He₄⁷⁺ as an even chain: a lower bound from the local energy of a combination of Slater functions

An electron moves around these fixed nuclei, with positions (x, y, z) in bohr:
  1: charge 2 at (0, 0, −1.5)
  2: charge 2 at (0, 0, −0.5)
  3: charge 2 at (0, 0, 0.5)
  4: charge 2 at (0, 0, 1.5)
E is the ground-state energy. In atomic units, without the constant repulsion between the nuclei, H = −∇²/2 + V, where V is the sum over the nuclei of −(charge)/(distance from the nucleus). Write Δ for ∇².
A variational calculation with many Gaussians gives E ≈ −7.324 (computed). The task is to prove a lower bound without a basis set.

Terms that are alike share a coefficient, and are written as sums:
  Σ is over all the nuclei
  Σ_A is over nuclei 1 and 4
  Σ_B is over nuclei 2 and 3
  Σ_K is over the pairs (1, 2) and (4, 3), 1.0 apart
  Σ_L is over the pair (2, 3), 1.0 apart
Inside a sum, a is the electron's distance from the first nucleus and b from the second. So |∇a| = 1 and Δa = 2/a, and c = ∇a·∇b is the cosine of the angle between the directions to the two nuclei. Also r² = x² + y² + z².

For a positive function P, which may have cusps but no kink across a surface, the local energy of φ = P is
  W = Hφ/φ = V − ΔP/(2P).
For any state ψ, integration by parts gives ⟨ψ|H − W|ψ⟩ = ∫|∇ψ − ψ∇φ/φ|²/2 ≥ 0, so E ≥ inf W (Barta's inequality). If P is a linear combination of fixed functions, W ≥ a given bound is one linear constraint on the coefficients for each point, so the best bound comes from linear programs, and needs no integrals. Only a few constraints are active. Adding a multiple of f to P changes W at the rate ((V − W)f − Δf/2)/P. The sum of these rates, weighted by the active constraints' Lagrange multipliers, is the rate at which the best bound starts to change, so it gives the coefficient's sign. The exception is an f that outgrows P far away, as a negative coefficient would then make P negative. Limits are for ε → 0⁺. Where W diverges, the constraint is that its leading coefficient is not negative, and the rates are those of that coefficient. The rates use the printed coefficients. Multipliers and optimized values are only computed. The multipliers add up to 1, apart from those where W diverges, and negligible ones are left out. “Proved” means that P > 0 and W ≥ the bound were verified for all configurations by interval arithmetic on boxes, with 1/r as a coordinate far away, and with each pole bounded through its coefficient. Proved bounds are rounded down, and the gaps and their percentages come from the bounds and E as printed.

Far away, W tends to −k²/2 if P falls off as exp(−kr), so the bound can only approach E if k ≤ √(−2E) ≈ 3.83. Start with equal orbitals on all the nuclei, P = Σ(exp(−3.3a)). At a nucleus, W has a pole with coefficient 3.3/P minus the charge. For one nucleus of each kind:
  nucleus 1: P ≈ 1.038, coefficient 1.179
  nucleus 2: P ≈ 1.075, coefficient 1.070
No pole is negative, and E ≥ −9.7 is proved, which leaves a gap of 2.4 to the computed E. W is lowest at (0, 0, 0), 0.50 from nuclei 2 and 3, which is constraint (1).

Each new term comes from a scan of simple ones, with exponents and constants sized from the variational calculation. Every candidate in turn is added, with all the coefficients roughly optimized, and is set aside if that fails or makes them very large. One of the rest is picked by how close its bound comes to the computed E, with a penalty for a long formula. The other candidates shown are sampled afterwards, favouring those that gain, but leaving out any that beat it or nearly tie. Pairs of the candidates shown are tried too, though some may be skipped. A pair is kept only if it looks clearly better than those tried that include the term picked and have no tiny coefficient. The search also tries dropping a term that it added earlier. These tries are reported only when they are adopted.

Round 1. About 70 candidates are tried for a term βf, including these:
  f = Σ_A(exp(−6a)), Δf = Σ_A((36 − 12/a) exp(−6a)).
  f = Σ_B(a² exp(−6a)), Δf = Σ_B((6 − 36a + 36a²) exp(−6a)).
  f = Σ_K(b exp(−3.3a)), Δf = Σ_K((2/b − 6.6b/a + 10.89b − 6.6c) exp(−3.3a)). It outgrows P far away, so β ≥ 0.
  f = Σ_L(ab exp(−3a − 3b)), Δf = Σ_L((2a/b + 2b/a − 6a(2 + c) − 6b(2 + c) + 2c + 18ab(1 + c)) exp(−3a − 3b)).
  f = Σ_K(a exp(−3.3b)), Δf = Σ_K((2/a − 6.6a/b + 10.89a − 6.6c) exp(−3.3b)). It outgrows P far away, so β ≥ 0.
  f = Σ_K(exp(−1.65a − 3.3b)), Δf = Σ_K((−3.3/a − 6.6/b + 2.7225(5 + 4c)) exp(−1.65a − 3.3b)).
With all the coefficients optimized again:
  f | rate at (1) | best β | bound
  Σ_A(exp(−6a)) | −0.0093 | no gain (meaning under about 1% of what is left to gain)
  Σ_B(a² exp(−6a)) | 0.31 | 3.8 | −8.71
  Σ_K(b exp(−3.3a)) | −0.029 | no gain
  Σ_L(ab exp(−3a − 3b)) | 0.22 | 2.9 | −9.08
  Σ_K(a exp(−3.3b)) | 2.8 | 0.12 | −9.39
  Σ_K(exp(−1.65a − 3.3b)) | −0.45 | −0.26 | −9.55
Keep Σ_B(a² exp(−6a)), so that P = Σ(exp(−3.3a)) + β Σ_B(a² exp(−6a)).
With β = 4, E ≥ −8.72 is proved, which leaves a gap of 1.4.
At the optimum, the active constraints are:
  (1) (0.87, 0, 0.01), 1.0 from nuclei 2 and 3: multiplier 0.87
  (2) (0, 0, 0), 0.50 from nuclei 2 and 3: multiplier 0.13

Round 2. About 70 candidates are tried for a term γf, including these:
  f = Σ_A(exp(−3.3a)/(2 + a)), Δf = Σ_A((−6.6/(a(2 + a)) + 10.89/(2 + a) − 2/(a(2 + a)²) + 6.6/(2 + a)² + 2/(2 + a)³) exp(−3.3a)).
  f = Σ_K((a − b)² exp(−1.65a − 1.65b)), Δf = Σ_K((4(a − b)/a − 3.3(a − b)²/a − 4(a − b)/b − 3.3(a − b)²/b + 4(1 − c) + 5.445(1 + c)(a − b)²) exp(−1.65a − 1.65b)).
  f = exp(−6√(1 + r²)), Δf = (36r²/(1 + r²) + 6r²/((1 + r²)√(1 + r²)) − 18/√(1 + r²)) exp(−6√(1 + r²)).
  f = Σ_B(a exp(−3.3a)), Δf = Σ_B((2/a − 13.2 + 10.89a) exp(−3.3a)). It outgrows P far away, so γ ≥ 0.
  f = Σ_K(ab exp(−3a − 3b)), Δf = Σ_K((2a/b + 2b/a − 6a(2 + c) − 6b(2 + c) + 2c + 18ab(1 + c)) exp(−3a − 3b)).
  f = Σ_A(exp(−6a)).
With all the coefficients optimized again:
  f | rates at (1), (2) | weighted sum | best γ | bound
  Σ_A(exp(−3.3a)/(2 + a)) | −0.034, −0.049 | −0.036 | −1.3 | −8.66
  Σ_K((a − b)² exp(−1.65a − 1.65b)) | 0.069, −0.056 | 0.053 | no gain
  exp(−6√(1 + r²)) | 0.0017, 0.035 | 0.0060 | 6.1 | −8.67
  Σ_B(a exp(−3.3a)) | 1.9, 0.68 | 1.7 | 0.24 | −8.40
  Σ_K(ab exp(−3a − 3b)) | −0.025, −0.013 | −0.023 | −0.62 | −8.69
  Σ_A(exp(−6a)) | −0.0074, −0.0079 | −0.0075 | no gain
Keep Σ_B(a exp(−3.3a)), so that P = Σ(exp(−3.3a)) + β Σ_B(a² exp(−6a)) + γ Σ_B(a exp(−3.3a)).
With γ = 0.3 and β = 5, E ≥ −8.42 is proved, which leaves a gap of 1.1.

Round 3. So far k = 3.3. Try other values in P = Σ(exp(−ka)) + β Σ_B(a² exp(−6a)) + γ Σ_B(a exp(−ka)), optimizing the coefficients for each:
  k = 2.7: −8.61
  k = 3: −8.39
  k = 3.3: −8.40
  k = 3.5: −8.50
  k = 3.8: −8.70
Keep k = 3, so that P = Σ(exp(−3a)) + β Σ_B(a² exp(−6a)) + γ Σ_B(a exp(−3a)).
With γ = 0 and β = 4.8, E ≥ −8.41 is proved, which leaves a gap of 1.1.

Round 4. About 60 candidates are tried for a term δf, including these:
  f = Σ_L(ab exp(−1.5a − 1.5b)), Δf = Σ_L((2a/b + 2b/a − 6a − 6b + 2c + 4.5ab − 3ac − 3bc + 4.5abc) exp(−1.5a − 1.5b)). It outgrows P far away, so δ ≥ 0.
  f = Σ_L(exp(−5a − 5b)), Δf = Σ_L((−10/a − 10/b + 50 + 50c) exp(−5a − 5b)).
  f = Σ_L(exp(−2.4a − 0.6b) + exp(−0.6a − 2.4b)), Δf = Σ_L((−4.8/a − 1.2/b + 0.36(17 + 8c)) exp(−2.4a − 0.6b) + (−1.2/a − 4.8/b + 0.36(17 + 8c)) exp(−0.6a − 2.4b)).
  f = Σ_A(exp(−3a)), Δf = Σ_A((9 − 6/a) exp(−3a)).
  f = z² exp(−3√(0.3 + r²))/(0.3 + r²), Δf = (2/(0.3 + r²) − 21z²/((0.3 + r²)√(0.3 + r²)) − 14z²/(0.3 + r²)² + 9r²z²/(0.3 + r²)² + 15r²z²/((0.3 + r²)²√(0.3 + r²)) + 8r²z²/(0.3 + r²)³) exp(−3√(0.3 + r²)).
  f = Σ_K(ab exp(−3a − 3b)).
  f = Σ_B(exp(−3a)), Δf = Σ_B((9 − 6/a) exp(−3a)).
With all the coefficients optimized again:
  f | best δ | bound
  Σ_L(ab exp(−1.5a − 1.5b)) | 0.0021 | −8.36
  Σ_L(exp(−5a − 5b)) | 1.1 | −8.27
  Σ_L(exp(−2.4a − 0.6b) + exp(−0.6a − 2.4b)) | 0.059 | −8.30
  Σ_A(exp(−3a)) | −0.24 | −8.33
  z² exp(−3√(0.3 + r²))/(0.3 + r²) | −0.12 | −8.29
  Σ_K(ab exp(−3a − 3b)) | −0.71 | −8.38
  Σ_B(exp(−3a)) | 0.32 | −8.33
Some of their pairs, including the one that looked best, as δf + ηg:
  f | g | best δ, η | bound
  Σ_L(exp(−5a − 5b)) | Σ_K(ab exp(−3a − 3b)) | 0.97, 0.35 | −8.23
  Σ_L(exp(−5a − 5b)) | Σ_L(exp(−2.4a − 0.6b) + exp(−0.6a − 2.4b)) | 1.3, −0.042 | −8.25
  Σ_L(exp(−2.4a − 0.6b) + exp(−0.6a − 2.4b)) | Σ_K(ab exp(−3a − 3b)) | 0.97, 8.0 | −7.91
  z² exp(−3√(0.3 + r²))/(0.3 + r²) | Σ_K(ab exp(−3a − 3b)) | −0.42, 1.5 | −8.13
Keep Σ_L(exp(−2.4a − 0.6b) + exp(−0.6a − 2.4b)) and Σ_K(ab exp(−3a − 3b)), so that P = Σ(exp(−3a)) + β Σ_B(a² exp(−6a)) + γ Σ_B(a exp(−3a)) + δ Σ_L(exp(−2.4a − 0.6b) + exp(−0.6a − 2.4b)) + η Σ_K(ab exp(−3a − 3b)).
With η = 8, δ = 1, γ = 0 and β = 1.5, E ≥ −7.92 is proved, which leaves a gap of 0.60.
At the optimum, the active constraints are:
  (1) (0, 0, 0.72), 0.22 from nucleus 3: multiplier 0.47
  (2) (0.4, 0, 0), 0.64 from nuclei 2 and 3: multiplier 0.29
  (3) (0, 0, 1), 0.50 from nuclei 3 and 4: multiplier 0.24

Round 5. The term Σ_B(a exp(−3a)) now adds little, as the others alone can reach −7.91.
Drop it, so that P = Σ(exp(−3a)) + β Σ_B(a² exp(−6a)) + δ Σ_L(exp(−2.4a − 0.6b) + exp(−0.6a − 2.4b)) + η Σ_K(ab exp(−3a − 3b)).
With η = 8, δ = 1 and β = 1.5, E ≥ −7.92 is proved, which leaves a gap of 0.60.
At the optimum, the active constraints are:
  (1) (0, 0, 0.72), 0.22 from nucleus 3: multiplier 0.47
  (2) (0.4, 0, 0), 0.64 from nuclei 2 and 3: multiplier 0.3
  (3) (0, 0, 1), 0.50 from nuclei 3 and 4: multiplier 0.23

Round 6. About 60 candidates are tried for a term γf, including these:
  f = Σ_K(ab exp(−5a − 5b)), Δf = Σ_K((2a/b + 2b/a − 10a(2 + c) − 10b(2 + c) + 2c + 50ab(1 + c)) exp(−5a − 5b)).
  f = Σ_L((a + b)² exp(−1.5a − 1.5b)), Δf = Σ_L((4(a + b)/a − 3(a + b)²/a + 4(a + b)/b − 3(a + b)²/b + 4(1 + c) − 12(1 + c)(a + b) + 4.5(1 + c)(a + b)²) exp(−1.5a − 1.5b)). It outgrows P far away, so γ ≥ 0.
  f = Σ_K((b − a) exp(−3b)), Δf = Σ_K((−2/a + 2/b − 12 + 6a/b − 9a + 9b + 6c) exp(−3b)).
  f = Σ_K((a + b) exp(−1.5a − 1.5b)), Δf = Σ_K((2/a + 2/b − 12 − 3a/b − 3b/a + 4.5a + 4.5b − 6c + 4.5ac + 4.5bc) exp(−1.5a − 1.5b)). It outgrows P far away, so γ ≥ 0.
  f = Σ_K(exp(−1.5a − 1.5b)), Δf = Σ_K((−3/a − 3/b + 4.5 + 4.5c) exp(−1.5a − 1.5b)).
With all the coefficients optimized again:
  f | rates at (1), (2), (3) | weighted sum | best γ | bound
  Σ_K(ab exp(−5a − 5b)) | 0.0070, −0.0011, 0.032 | 0.010 | 34 | −7.73
  Σ_L((a + b)² exp(−1.5a − 1.5b)) | −0.85, −0.065, −0.11 | −0.44 | no gain
  Σ_K((b − a) exp(−3b)) | 0.75, 0.0083, 1.9 | 0.79 | 0.27 | −7.72
  Σ_K((a + b) exp(−1.5a − 1.5b)) | −0.85, −0.080, −0.12 | −0.45 | no gain
  Σ_K(exp(−1.5a − 1.5b)) | 0.47, −0.22, 1.2 | 0.43 | 6.1 | −7.47
Keep Σ_K(exp(−1.5a − 1.5b)), so that P = Σ(exp(−3a)) + β Σ_B(a² exp(−6a)) + δ Σ_L(exp(−2.4a − 0.6b) + exp(−0.6a − 2.4b)) + η Σ_K(ab exp(−3a − 3b)) + γ Σ_K(exp(−1.5a − 1.5b)).
With γ = 6, η = −12, δ = 8 and β = 5.6, E ≥ −7.476 is proved, which leaves a gap of 0.15.
At the optimum, the active constraints are:
  (1) (0.43, 0, 0.73), 0.49 from nucleus 3: multiplier 0.4
  (2) (0.19, 0, 0.56), 0.20 from nucleus 3: multiplier 0.33
  (3) (0.6, 0, 0), 0.78 from nuclei 2 and 3: multiplier 0.27

Round 7. About 60 candidates are tried for a term ζf, including these:
  f = Σ_L(exp(−3a − 3b)), Δf = Σ_L((−6/a − 6/b + 18 + 18c) exp(−3a − 3b)).
  f = Σ_B(a² exp(−3a)), Δf = Σ_B((6 − 18a + 9a²) exp(−3a)). It outgrows P far away, so ζ ≥ 0.
  f = Σ_L((a + b) exp(−1.5a − 1.5b)), Δf = Σ_L((2/a + 2/b − 12 − 3a/b − 3b/a + 4.5a + 4.5b − 6c + 4.5ac + 4.5bc) exp(−1.5a − 1.5b)). It outgrows P far away, so ζ ≥ 0.
  f = Σ_A(a² exp(−6a)), Δf = Σ_A((6 − 36a + 36a²) exp(−6a)).
  f = Σ_B(exp(−3a)).
  f = r² exp(−3√(1 + r²)), Δf = (6 + 9r⁴/(1 + r²) + 3r⁴/((1 + r²)√(1 + r²)) − 21r²/√(1 + r²)) exp(−3√(1 + r²)). It outgrows P far away, so ζ ≥ 0.
  f = Σ_L(exp(−3b)/(0.5 + a) + exp(−3a)/(0.5 + b)), Δf = Σ_L((−6/(a(0.5 + b)) + 9/(0.5 + b) − 2/(b(0.5 + b)²) + 6c/(0.5 + b)² + 2/(0.5 + b)³) exp(−3a) + (−6/(b(0.5 + a)) + 9/(0.5 + a) − 2/(a(0.5 + a)²) + 6c/(0.5 + a)² + 2/(0.5 + a)³) exp(−3b)).
With all the coefficients optimized again:
  f | rates at (1), (2), (3) | weighted sum | best ζ | bound
  Σ_L(exp(−3a − 3b)) | −0.016, −0.012, −0.013 | −0.014 | −3.6 | −7.427
  Σ_B(a² exp(−3a)) | −0.0086, −0.25, 0.11 | −0.056 | no gain
  Σ_L((a + b) exp(−1.5a − 1.5b)) | 0.0166, −0.118, 0.120 | 0.0001 | no gain
  Σ_A(a² exp(−6a)) | −0.0043, −0.0060, −0.0012 | −0.0040 | −1.7 | −7.467
  Σ_B(exp(−3a)) | 0.0031, 0.27, −0.071 | 0.071 | 0.096 | −7.469
  r² exp(−3√(1 + r²)) | 0.00089, −0.019, −0.0051 | −0.0073 | no gain
  Σ_L(exp(−3b)/(0.5 + a) + exp(−3a)/(0.5 + b)) | −0.077, 0.10, −0.058 | −0.013 | −0.66 | −7.464
Keep Σ_L(exp(−3a − 3b)), so that P = Σ(exp(−3a)) + β Σ_B(a² exp(−6a)) + δ Σ_L(exp(−2.4a − 0.6b) + exp(−0.6a − 2.4b)) + η Σ_K(ab exp(−3a − 3b)) + γ Σ_K(exp(−1.5a − 1.5b)) + ζ Σ_L(exp(−3a − 3b)).
With ζ = −3.6, γ = 5, η = −5, δ = 7.8 and β = 4.3, E ≥ −7.431 is proved, which leaves a gap of 0.11.

In all, P = Σ(exp(−3a)) + 4.3 Σ_B(a² exp(−6a)) + 7.8 Σ_L(exp(−2.4a − 0.6b) + exp(−0.6a − 2.4b)) − 5 Σ_K(ab exp(−3a − 3b)) + 5 Σ_K(exp(−1.5a − 1.5b)) − 3.6 Σ_L(exp(−3a − 3b))
gives E ≥ −7.431. The gap is 1.5% of the binding energy, −E.